Spin conditions in density-matrix bounds: the thiopyrylium ion (C₅H₅S⁺) with C3–H3 at 1.6 Å, (6e, 6o)

The model geometry is planar C2v, with these bond lengths in Å: C1–C2, C1–C5 1.39; C2–C3, C4–C5 1.37; C3–S, C4–S 1.69; C1–H1 1.08; C2–H2, C5–H5 1.08; C3–H3, C4–H4 1.08. Angles: C5–C1–C2 123°, C3–C2–C1 123°, H2–C2–C1 119°, H3–C3–C2 121°. From there C3–H3 is set to 1.6 Å, the pieces moving rigidly. H is the Coulomb Hamiltonian of 6 electrons in the 6 natural orbitals of a CASSCF/6-31G solution, averaged equally over ³A′ and ¹A′, with 22 inner orbitals (19 a′, 3 a″) kept full. This finite model is defined by its integrals in double precision, and its lower bounds say nothing about the continuum.

Orbitals (Cs labels; main atomic weights):
1 (a′): σ(C2–C3); C2 2p 41%, C3 2p 30%
2 (a′): σ(C3–H3); C3 2p 42%, H3 1s 42%
3 (a″): π(C2–C3, C4–C5); C3 2p 38%, C2 2p 24%, C4 2p 20%
4 (a″): π*(C–S); C3 2p 43%, S 3p 18%, C1 2p 18%
5 (a′): σ*(C3–H3); H3 1s 57%, C3 2p 27%
6 (a′): σ*(C2–C3); C2/C3 2p 58%, C2 2s 20%

The determinant Φ with occupations |221100⟩ and unpaired spins up lies at −589.1661 hartree. E is H's lowest triplet eigenvalue, in millihartree (mEh) from there, and −E will be called the correlation energy. How much does each way of imposing the spin tighten the lower bound, and can the bounds order the triplet and the singlet of this H?

Energy bounds are rounded outwards (lower ones down, upper ones up), unless marked ≈. The gaps and percentages that follow come from the printed numbers.

⟨H⟩ is linear in the one- and two-electron density matrices (the moments), so its minimum under conditions that every state obeys is a lower bound, here certified in interval arithmetic. The minimizing moments are called the optimum. With annihilators a, occupations n = a†a and their total N, ⟨B†B⟩ ≥ 0 for any linear combination B of monomials aa (D), a†a† (Q) or a†a (G). For aaa (T1) or a†aa (T2), the three-electron terms cancel in ⟨B†B + BB†⟩ ≥ 0. T2′ is ⟨B†B + CC†⟩ ≥ 0, where C is of type a†aa and B adds single annihilators to it.

Full CI (93 ³A′ functions) gives a state Ψ with the leading weights |221100⟩ 0.935, |201120⟩ 0.038, |212010⟩ 0.011, |211110⟩ 0.0072, |021102⟩ 0.0041, |111111⟩ 0.0013 and occupations 1.988, 1.903, 1.010, 0.990, 0.097, 0.012. Ψ proves E ≤ −53.602 and is numerically exact, so a lower bound's gap to that is its own slack. The lowest singlet (¹A′, led by |222000⟩ 0.922, |202020⟩ 0.035) is at most −193.270, the lowest quintet (⁵A′, led by |211110⟩ 0.990, |011112⟩ 0.0044) is at most 176.9 and the lowest septet (⁷A′, led by |111111⟩ 1.00) is at most 1092.7.

With only ⟨X(N − 6)⟩ = 0, for X = 1 or a†a, every spin is admitted, so the singlet caps the bound at −193.270. ⟨X(S_z − 1)⟩ = 0 admits every S ≥ 1. ⟨S²⟩ = 2 on spin-averaged moments admits mixtures, such as 2/3 singlet and 1/3 quintet (2/3×0 + 1/3×6 = 2). Those trial states give 2/3×(−193.270) + 1/3×176.9 ≈ −69.9, which is below E and caps that bound. One can also fix ⟨S²⟩ together with any S_z of the triplet. In the top component, S_z = 1, which is Ψ's and has 4 ↑ and 2 ↓ electrons, ⟨S₋S₊⟩ = 2 − 1×2 = 0, so ⟨XS₊⟩ = 0 as well.

Lower bounds on E, with gaps over the correlation energy:
imposed | moments | DQG | DQG+T1 | DQG+T1+T2′ | seconds | ⟨S²⟩ at DQG
no spin | 204 | −198.6 (271%) | −194.5 (263%) | −193.5 (261%) | 0.05/0.08/0.5 | 0.00
S², averaged | 204 | −87.2 (63%) | −72.31 (35%) | −71.24 (33%) | 0.04/0.08/0.4 | 2.00
S_z = 1 alone | 500 | −55.121 (2.8%) | −53.752 (0.28%) | −53.615 (0.024%) | 0.2/0.5/2.6 | 2.00
S², S_z = 0 | 500 | −87.2 (63%) | −72.24 (35%) | −71.23 (33%) | 0.3/0.5/2.6 | 2.00
S², S_z = 1, S₊ | 500 | −55.093 (2.8%) | −53.743 (0.26%) | −53.614 (0.022%) | 0.3/0.5/2.0 | 2.00

The top component closes 96% of the averaged DQG gap. In a true triplet, the projection theorem gives that component's n↑, n↓ = n/2 ± 1/2 ⟨s·S⟩ for an orbital with occupation n and spin s. At the DQG optima (uncertified):
orbital | n↑, n↓ in Ψ | top component | averaged n | averaged ⟨s·S⟩ | implied n↑, n↓
1 | 0.995, 0.993 | 0.994, 0.993 | 1.977 | 0.015 | 0.996, 0.981
2 | 0.960, 0.943 | 0.959, 0.942 | 1.635 | 0.439 | 1.037, 0.598
3 | 0.997, 0.013 | 0.997, 0.015 | 1.596 | 0.548 | 1.072, 0.524
4 | 0.986, 0.004 | 0.984, 0.004 | 0.406 | 0.548 | 0.477, −0.071
5 | 0.057, 0.041 | 0.058, 0.041 | 0.365 | 0.439 | 0.402, −0.037
6 | 0.006, 0.006 | 0.007, 0.006 | 0.021 | 0.011 | 0.016, 0.005
No triplet has n₂↑ = 1.037, n₃↑ = 1.072, n₄↓ = −0.071 or n₅↓ = −0.037.

Even in the top component, the DQG optimum violates T1, for example on orbitals 1 [σ(C2–C3)], 2 [σ(C3–H3)], 5 [σ*(C3–H3)] and 6 [σ*(C2–C3)]. Take B₁ = a₆↑a₂↓a₁↑ and B₂ = a₆↑a₅↑a₁↓ (braces are anticommutators).
rounded mean of | Ψ | DQG
{B₁†, B₁} = n₁↑n₂↓n₆↑ + (1−n₁↑)(1−n₂↓)(1−n₆↑) = 1 − n₁↑ − n₂↓ − n₆↑ + n₁↑n₂↓ + n₁↑n₆↑ + n₂↓n₆↑ | 0.0012 | 0.0007
{B₂†, B₂} = n₁↓n₅↑n₆↑ + (1−n₁↓)(1−n₅↑)(1−n₆↑) | 0.0007 | 0.0001
{B₁†, B₂} = [n₆↑ + (1−n₆↑)]a†₁↑a†₂↓a₅↑a₁↓ = a†₁↑a†₂↓a₅↑a₁↓ | −0.0002 | −0.0009
In the last column the cross term's size exceeds the Cauchy–Schwarz limit √(0.0007×0.0001) = 0.0003. For B = B₁ + B₂, ⟨B†B + BB†⟩ = 0.0007 + 0.0001 − 2×0.0009 = −0.0010, against 0.0015 in Ψ. Alone, this 2×2 block gives E ≥ −55.087, closing 0.4% of the gap.

There too, the DQG optimum violates T2, for example on orbitals 1 [σ(C2–C3)], 2 [σ(C3–H3)], 5 [σ*(C3–H3)] and 6 [σ*(C2–C3)]. Take B₁ = a†₅↑a₆↑a₁↑ and B₂ = a†₂↓a₆↓a₁↑.
rounded mean of | Ψ | DQG
{B₁†, B₁} = n₁↑(1−n₅↑)n₆↑ + (1−n₁↑)n₅↑(1−n₆↑) = n₅↑ − n₁↑n₅↑ + n₁↑n₆↑ − n₅↑n₆↑ | 0.0014 | 0.0005
{B₂†, B₂} = n₁↑(1−n₂↓)n₆↓ + (1−n₁↑)n₂↓(1−n₆↓) | 0.0005 | 0.0002
{B₁†, B₂} = −[n₁↑ + (1−n₁↑)]a†₂↓a†₆↑a₆↓a₅↑ = −a†₂↓a†₆↑a₆↓a₅↑ | −0.0001 | 0.0008
In the last column the cross term's size exceeds the Cauchy–Schwarz limit √(0.0005×0.0002) = 0.0003. For B = B₁ − B₂, ⟨B†B + BB†⟩ = 0.0005 + 0.0002 − 2×0.0008 = −0.0009, against 0.0021 in Ψ. Alone, this 2×2 block gives E ≥ −55.088, closing 0.3% of the gap.

With averaged moments, the DQG optimum violates T1, for example on orbitals 2 [σ(C3–H3)], 4 [π*(C–S)] and 5 [σ*(C3–H3)]. Take B₁ = a₅↑a₄↑a₂↓ and B₂ = a₅↑a₄↓a₂↑.
rounded mean of | averaged Ψ | DQG
{B₁†, B₁} = n₂↓n₄↑n₅↑ + (1−n₂↓)(1−n₄↑)(1−n₅↑) = 1 − n₂↓ − n₄↑ − n₅↑ + n₂↓n₄↑ + n₂↓n₅↑ + n₄↑n₅↑ | 0.004 | 0.042
{B₂†, B₂} = n₂↑n₄↓n₅↑ + (1−n₂↑)(1−n₄↓)(1−n₅↑) | 0.008 | 0.027
{B₁†, B₂} = [n₅↑ + (1−n₅↑)]a†₂↓a†₄↑a₄↓a₂↑ = a†₂↓a†₄↑a₄↓a₂↑ | −0.002 | 0.060
In the last column the cross term's size exceeds the Cauchy–Schwarz limit √(0.042×0.027) = 0.034. For B = B₁ − B₂, ⟨B†B + BB†⟩ = 0.042 + 0.027 − 2×0.060 = −0.051, against 0.016 in the averaged Ψ.

The singlet is bounded with averaged moments and ⟨S²⟩ = 0. With the top component's bounds and the two trial energies, that encloses its height above the triplet.
conditions | singlet ≥ | at least | at most
DQG | −198.41 | −198.41 − (−53.602) = −144.808 | −193.270 − (−55.093) = −138.177
DQG+T1 | −194.338 | −194.338 − (−53.602) = −140.736 | −193.270 − (−53.743) = −139.527
DQG+T1+T2′ | −193.441 | −193.441 − (−53.602) = −139.839 | −193.270 − (−53.614) = −139.656
DQG proves that the singlet is the lower of the two in these orbitals, and the last rung pins the splitting to a width of 0.183, or 0.13% of the trial energies' difference.